The low levels of Be₄LiH¹⁹⁺ as a piece of the simple cubic lattice

Nuclei 1–6, of charges 4, 4, 1, 3, 4, 4, are fixed at (0,1,1), (1,0,1), (1,1,0), (1,1,1), (1,2,1) and (2,1,1), in units of 0.8. An electron in ℝ³, at distances r₁, …, r₆ from them, has H = −½Δ − 4/r₁ − 4/r₂ − 1/r₃ − 3/r₄ − 4/r₅ − 4/r₆ in atomic units. Which levels lie below −16.245, and in what order?

Bounds are rounded outwards (lower ones down, upper ones up). Gaps come from the printed bounds.

The point group C₄v makes the sites within {1,2,5,6} equivalent. Its 5 symmetry sectors are named here by a function that belongs to each, about the centroid, (s) being the invariant one and φ the azimuth; (x,y) is 2-fold. The second level of (s) is called 2(s). One s orbital on each of the 6 sites spans 3×(s), (x,y) and (x²−y²), and the 18 p orbitals span 4×(s), 5×(x,y), (xy), 2×(x²−y²) and (sin 4φ).

The table gives the distances Rᵢⱼ and, from their unrounded values, the potential of the other charges Zⱼ and ⟨H⟩ (rounded up) in each nucleus's own 1s orbital.
site | to 1 | to 2 | to 3 | to 4 | to 5 | to 6 | Σ Zⱼ/Rᵢⱼ | 1s energy
1 | 0 | 1.13 | 1.13 | 0.8 | 1.13 | 1.6 | 14.2 | −22.1
3 | 1.13 | 1.13 | 0 | 0.8 | 1.13 | 1.13 | 17.9 | −13.8
4 | 0.8 | 0.8 | 0.8 | 0 | 0.8 | 0.8 | 21.3 | −25.1

By Birman–Schwinger, the levels below −(5.7)²/2 are as many as the eigenvalues above 5.7 of Σ ZᵢPᵢₙ/n, where Zᵢ is site i's charge and Pᵢₙ projects on its shell n of Sturmians (hydrogen orbitals with exponent 5.7) in the inner product of −½Δ + 16.245. Past shell N, replacing 1/n by 0 can only lower that count, and by 1/(N+1) only raise it. The larger count is finite once 20/(N+1) < 5.7, from N = 3 on. Interval arithmetic gives these numbers of levels in each sector, and of states in all:
N | (s) | (x,y) | (x²−y²) | others | states | time
2 | ≥0 | ≥0 | ≥0 | ≥0 | ≥0 | 6 ms
3 | 1–7 | 0–5 | 0–4 | 0–2 | 1–23 | 30 ms
4 | 1–4 | 1–2 | 0–1 | 0–1 | 3–10 | 30 ms
6 | 3 | 1 | 1 | 0 | 6 | 60 ms
So exactly 6 states, not counting spin, lie below −16.245.

Moving the exponent from 5.7 until a count changes encloses each level E.
level | N=4 (70 ms) | N=8 (0.3 s) | N=12 (2.3 s) | functions | last gap/(−E)
1(s) | [−27.9, −23.0] | [−26.25, −25.91] | [−26.157, −26.063] | 612 | 0.4%
2(s) | [−24.2, −14.6] | [−20.4, −19.1] | [−20.00, −19.65] | 612 | 2%
3(s) | [−18.1, −12.7] | [−17.634, −17.588] | [−17.6243, −17.6154] | 612 | 0.05%
1(x,y) | [−26.9, −17.1] | [−23.00, −22.09] | [−22.73, −22.44] | 972 | 1%
1(x²−y²) | [−26.5, −13.7] | [−21.8, −20.3] | [−21.31, −20.86] | 522 | 2%
Of 7 pairs of levels in different sectors, these columns order 0, 6 and 7. N = 12 proves 1(s) < 1(x,y) < 1(x²−y²) < 2(s) < 3(s).

The first excitation, to 1(x,y), costs between 3.33 and 3.72.

With all lengths times 2, N = 12 gives 1(s) in [−15.91, −15.17], 1(x,y) in [−15.8, −14.4], 1(x²−y²) in [−15.8, −14.3], 2(s) in [−15.07, −14.18] and 3(s) in [−10.717, −10.685]. These enclosures don't show that any pair changes order.